Temple's bound for an excited level of H₉⁸⁺ as a piece of the honeycomb lattice

Nuclei 1–9, each of charge 1, are fixed in the xy plane at (0,0), (0,2), (0,4), (1,1), (1,3), (3,1), (3,3), (4,0) and (4,4), with x in units of 0.5 and y in units of 0.5√3. An electron in ℝ³, at distances r₁, …, r₉ from them, has H = −½Δ − 1/r₁ − … − 1/r₉ in atomic units. We enclose the lowest level E that transforms like y under C₂v, about the centroid, from a trial function's mean ⟨H⟩ and variance σ².

Bounds are rounded outwards (lower ones down, upper ones up), and gaps come from the printed numbers. Each basis's ⟨H⟩ and Eckart's numerator are rounded up, and ρ and Eckart's denominator down.

The point group C₂v makes the sites within {1,3}, {4,5}, {6,7} and {8,9} equivalent. The distances, which the sums use unrounded, are
site | to 1,3 | to 2 | to 4,5 | to 6,7 | to 8,9 | others' charge/distance, summed
1 | 3.46 | 1.73 | 1, 2.65 | 1.73, 3 | 2, 4 | 3.90
2 | 1.73 (×2) | – | 1 (×2) | 1.73 (×2) | 2.65 (×2) | 5.07
4 | 1, 2.65 | 1 | 1.73 | 1, 2 | 1.73, 3 | 5.37
6 | 1.73, 3 | 1.73 | 1, 2 | 1.73 | 1, 2.65 | 4.94
8 | 2, 4 | 2.65 | 1.73, 3 | 1, 2.65 | 3.46 | 3.71

All trial functions below have E's symmetry. If ρ is at most the next level of that symmetry, then ⟨(H−E)(H−ρ)⟩ ≥ 0, so E ≥ ⟨H⟩ − σ²/(ρ − ⟨H⟩) once ⟨H⟩ < ρ. Birman–Schwinger with N Sturmian shells on each of the 9 sites and a bounded tail certifies these floors under the first three such levels:
N | lowest | second | third | time
2 | −7.39 | −7.00 | −6.64 | 40 ms
4 | −5.41 | −4.43 | −3.80 | 50 ms
6 | −5.16 | −4.03 | −3.29 | 0.1 s
8 | −5.13 | −3.97 | −3.21 | 0.4 s
11 | −5.119 | −3.945 | −3.183 | 3.0 s
So take ρ = −3.95.

As a first trial function u, add up
−2e^(−0.4rᵢ²) + 3e^(−3rᵢ²) for i = 1, and its negative for i = 3;
7e^(−0.4rᵢ²) + 10e^(−3rᵢ²) for i = 4, and its negative for i = 5;
3e^(−0.4rᵢ²) + 7e^(−3rᵢ²) for i = 6, and its negative for i = 7;
−e^(−0.4rᵢ²) + 2e^(−3rᵢ²) for i = 8, and its negative for i = 9.
With T = −½Δ and V = T − H, normalized u has ⟨T⟩ = 1.73, ⟨V⟩ = 6.75, ‖Tu‖² = 6.47, 2⟨Tu,Vu⟩ = 29.10 and ⟨V²⟩ = 49.49. So ⟨H⟩ is in [−5.02, −5.01] and σ² = ‖Hu‖² − ⟨H⟩² ≈ 6.47 − 29.10 + 49.49 − 25.18, from unrounded integrals, is at most 1.68, which gives E ≥ −5.02 − 1.68/1.06 ≥ −6.61.

Now give each site Gaussians with exponents 0.03×2.5ʲ, j = 0–32 for s, 0–16 for p, 0–7 for d and 2–5 for f, and keep their combinations of that symmetry; the interval integrals take 153 s. Temple uses the Ritz vector, and Lehmann's bound is Temple's maximized over the basis, which grows in j or in angular momentum, whichever gives the smaller σ². The split is the percentage of σ² within 0.06 of a site, from 0.06 to 0.6, and beyond 0.6 (uncertified).
basis | size | ⟨H⟩ | σ² ≤ | split | Temple | Lehmann | its gap/(−E)
s, j≤4 | 20 | −5.046 | 1.42 | 35/54/11 | −6.35 | −6.24 | 23%
s, j≤7 | 32 | −5.099 | 0.611 | 75/20/5 | −5.64 | −5.60 | 9.8%
s, j≤11 | 48 | −5.100 | 0.171 | 56/29/15 | −5.25 | −5.25 | 2.9%
s, j≤16 | 68 | −5.1006 | 0.0848 | 13/57/30 | −5.175 | −5.169 | 1.3%
sp, j≤16 | 221 | −5.1125 | 0.0158 | 66/20/14 | −5.127 | −5.126 | 0.26%
sp, j≤21 | 241 | −5.11250 | 0.00667 | 19/47/34 | −5.1183 | −5.1176 | 0.10%
spd, j≤21 | 345 | −5.11285 | 0.00121 | 84/10/6 | −5.1139 | −5.1139 | 0.021%
spd, j≤26 | 365 | −5.112850 | 0.000301 | 36/41/23 | −5.11311 | −5.11309 | 0.0047%
spdf, j≤26 | 437 | −5.112854 | 0.000177 | 59/28/13 | −5.11301 | −5.11300 | 0.0029%
spdf, j≤32 | 461 | −5.1128549 | 7.91×10⁻⁵ | 9/62/29 | −5.112923 | −5.112919 | 0.0013%
In the last row Temple's bound is 7.91×10⁻⁵/1.16 ≈ 6.8×10⁻⁵ under ⟨H⟩, and beats the Sturmian floor −5.119.

Raising the top exponent from 6.8×10⁶ to 6.7×10⁸ divides σ² by 4.0 and lifts Temple's bound by 0.00079, while the unrounded ⟨H⟩ moves by less than 10⁻⁹. A missing cusp costs variance in proportion to (charge × ψ)² at the site. The best ψ has |ψ| = 0.28 at {1,3}, |ψ| < 0.0001 at {2}, |ψ| = 0.62 at {4,5}, |ψ| = 0.48 at {6,7} and |ψ| = 0.20 at {8,9}, which, counting every site, predicts shares of 11%, <1%, 52%, 31% and 5%; within 0.06 of the sites, the row spd, j≤21 has 11%, <1%, 52%, 31% and 6% (rounded to total 100%).

Leaving out some of the 461 functions moves the two unrounded bounds as follows:
left out | ⟨H⟩ rises by | Lehmann falls by
j>11 | 5.1×10⁻⁶ | 0.081
exponents up to 0.075 | 1.3×10⁻⁷ | 8.8×10⁻⁷
p | 0.00029 | 0.0075
d | 9.5×10⁻⁵ | 0.0018
f | 4.2×10⁻⁶ | 8.4×10⁻⁵
those on {1,3} | 0.0033 | 0.0079
those on {2} | 5.4×10⁻⁵ | 0.0016
those on {4,5} | 0.019 | 0.058
those on {6,7} | 0.010 | 0.020
those on {8,9} | 0.0018 | 0.0033

The second level's floor from N = 2, −7.00, is under E itself and can't serve as ρ. With ρ = −4.43 from N = 4, Temple's last gap would be 0.00012 in place of 6.8×10⁻⁵. Lehmann's method with two levels under ρ = −3.19 gives E ≥ −5.112894. Its floor for the second level of this symmetry, with the second Ritz value, puts that level in [−3.936070, −3.936015], which is [1.176784, 1.176879] above E. By Eckart's inequality, at most (⟨H⟩ − E)/(ρ − E) ≤ 4.0×10⁻⁵/1.16 ≤ 3.5×10⁻⁵ of the last Ritz vector's squared norm lies outside the true state. Altogether −5.112894 ≤ E ≤ −5.1128549.